A moment hierarchy for spins 5/2 on a polyhedron of 20 triangles and 4 quadrilaterals

All 16 sites have spin s = 5/2. H = Σ J Sᵢ·Sⱼ over 38 bonds:
J = 1 on the path 1–2–…–16, 1–9, 1–15, 1–16, 2–4, 2–5, 3–7, 3–8, 3–9, 4–6, 4–7, 5–13, 5–16, 6–12, 6–13, 7–11, 8–10, 8–11, 9–15, 10–14, 10–15, 12–14, 13–16, 14–16
It has 2.8×10¹² states and 8 site symmetries. Enclose its ground-state energy E₀.

Bounds are rounded outwards (lower ones down, upper ones up). Gaps and percentages come from the printed bounds.

Luttinger–Tisza. As a matrix, J + diag(μ) ⪰ 0 for μ = 2.55 on {1,2,11,12}, 2.6 on {3,5,6,7,9,10,14,16} and 1.75 on {4,8,13,15}. Then H + ½Σ μSᵢ² is a sum of squares, and E₀ ≥ −½Σ μ s(s+1) = −½(4×2.55×8.75 + 8×2.6×8.75 + 4×1.75×8.75) ≥ −166.25. With s² instead, unentangled states have ⟨H⟩ ≥ −118.75.

Or split H into solvable pieces and their symmetry images, and add up the minima. S(A) sums the spins on the sites A:
  0.5 S(1,3)·S(2,9) ≥ −0.5×5×(5 + 1) = −15; likewise S(1,5)·S(2,16), S(6,11)·S(7,12) and S(10,12)·S(11,14)
  0.25 S(1,9,15)² ≥ 0.25×(1/2)×(3/2) = 0.1875 [8 images]
  0.25 S(3,4,7)² ≥ 0.25×(1/2)×(3/2) = 0.1875 [8 images]
  0.25 S(3,8,9)² ≥ 0.25×(1/2)×(3/2) = 0.1875; likewise S(4,6,7)², S(5,13,16)² and S(10,14,15)²
Pairs in several pieces get their full J: 2×0.5 = 1 on 1–2, 1–9, 1–15, 3–4, 3–7, 3–8, 3–9 (and pairs equivalent by symmetry). Subtract the squares' s(s+1) terms, 15×8.75 = 131.25. So E₀ ≥ −4×15 + 8×0.1875 + 8×0.1875 + 4×0.1875 − 131.25 = −187.5.

From above, couple spins of sizes a and b to c (a ⊗ b → c), step by step. In a coupled state Sᵢ acts as gᵢS(A) (projection theorem), with g = 1 at first. Joining A to B adds the energy K times the product S(A)·S(B), where K = Σ J gᵢgⱼ over the bonds between them:
  Align S(1,3,5) to 15/2: g = 1/3.
  Align S(4,9,16) to 15/2: g = 1/3.
  Align S(6,8,14) to 15/2: g = 1/3.
  Align S(7,10,12) to 15/2: g = 1/3.
  S(4,9,16) with S₁₅, 15/2 ⊗ 5/2 → 5: product (30 − 63.75 − 8.75)/2 = −21.25, K = 2×1×(1/3) = 2/3, energy −85/6; g scales by (63.75 − 21.25)/30 = 17/12 and −5/12.
  S(7,10,12) with S₁₁, 15/2 ⊗ 5/2 → 5: product (30 − 63.75 − 8.75)/2 = −21.25, K = 3×1×(1/3) = 1, energy −21.25; g scales by (63.75 − 21.25)/30 = 17/12 and −5/12.
  S₂ with S(4,9,15,16), 5/2 ⊗ 5 → 15/2: product (63.75 − 8.75 − 30)/2 = 12.5, K = 1×(17/36) = 17/36, energy 425/72; g scales by (8.75 + 12.5)/63.75 = 1/3 and 2/3.
  S(7,10,11,12) with S₁₃, 5 ⊗ 5/2 → 15/2: product (63.75 − 30 − 8.75)/2 = 12.5, K = 1×(17/36) = 17/36, energy 425/72; g scales by (30 + 12.5)/63.75 = 2/3 and 1/3.
  S(1,3,5) with S(2,4,9,15,16), 15/2 ⊗ 15/2 → 0: product (0 − 63.75 − 63.75)/2 = −63.75, K = 3×1×(1/3)×(1/3) + 6×1×(17/54)×(1/3) + 1×(−5/18)×(1/3) = 47/54, energy −3995/72.
  S(6,8,14) with S(7,10,11,12,13), 15/2 ⊗ 15/2 → 0: product (0 − 63.75 − 63.75)/2 = −63.75, K = 6×1×(17/54)×(1/3) + 2×1×(1/3)×(1/3) + 1×(−5/18)×(1/3) = 41/54, energy −3485/72.
So E₀ ≤ −85/6 − 21.25 + 2×425/72 − 3995/72 − 3485/72 = −127.5, with S = 0.

Matrix-product states of spin 0 keeping 10, 30, 100 and 300 multiplets (98 s) certify E₀ ≤ −125.87, −131.31, −133.82 and −134.81. From below, minimize ⟨H⟩ over moments that obey ⟨O†O⟩ ≥ 0 for O in a growing span of operators, and two commutator conditions that any ground state meets. Quadratics are Sᵢ·Sⱼ, Sᵢ×Sⱼ and the symmetric traceless tensors SᵢᵃSⱼᵇ (also with i = j). Gaps are relative to the best trial energy, −134.81:
  the identity and the 16 spins, which is Luttinger–Tisza with the best μ (21 moments, <0.1 s): E₀ ≥ −165.88, gap 23%
  + quadratics on the 38 bonds (356 moments, 0.2 s): E₀ ≥ −140.35, gap 4.1%
  + quadratics on 90 pairs within distance 2 (956 moments, 2 s): E₀ ≥ −138.96, gap 3.1%
  + quadratics on all 120 pairs (997 moments, 2 s): E₀ ≥ −138.59, gap 2.8%
  + ⟨[H, Sᵢ·Sⱼ×Sₖ]⟩ = 0 (997 moments, 2 s): E₀ ≥ −138.44, gap 2.7%
  + ⟨[O†, [H, O]]⟩ ≥ 0 (997 moments, 7 s): E₀ ≥ −138.05, gap 2.4%
So −8.629 ≤ E₀/16 ≤ −8.425. Entanglement gains at least −118.75 + 134.81 = 16.06, and the enclosure's width, 3.24, is 20% of that.

The quadratics gain 27.29 in reaching −138.59. That bound falls to −141.69 (11% of the gain lost) without Sᵢ·Sⱼ, falls to −160.80 (81% of the gain lost) without Sᵢ×Sⱼ and falls to −138.64 (under 1% of the gain lost) without the tensors.

Uncertified mean ⟨Sᵢ·Sⱼ⟩ in the last relaxation (trial state in brackets), for 54 of the 120 pairs:
  distance 1: −7.06 (−7.00) on 2 pairs like 1–2, −5.97 (−5.97) on 8 pairs like 1–9, 0.95 (1.74) on 4 pairs like 1–15, −4.56 (−5.15) on 8 pairs like 3–4, −1.10 (−0.21) on 4 pairs like 3–7, −2.71 (−2.70) on 8 pairs like 3–8, −4.35 (−4.10) on 4 pairs like 3–9
  distance 2: 5.28 (5.39) on 8 pairs like 1–3
  distance 3: −0.95 (−0.57) on 8 pairs like 1–6
The pieces' gap of 39% arises as the trial state's unrounded correlations give 0.5 S(1,3)·S(2,9) ≈ −11.5 against −15, 0.25 S(1,9,15)² ≈ 1.9 against 0.1875, 0.25 S(3,4,7)² ≈ 2.5 against 0.1875 and 0.25 S(3,8,9)² ≈ 1.8 against 0.1875.

With ⟨H⟩ at most the trial energy, quadratics and commutators certify that in any ground state ⟨Sᵢ·Sⱼ⟩, averaged over the 4 pairs like 1–15, is in [−2.83, 4.88], which leaves its sign open. Likewise S(S+1) ≤ 22.4, so the total spin is at most 4.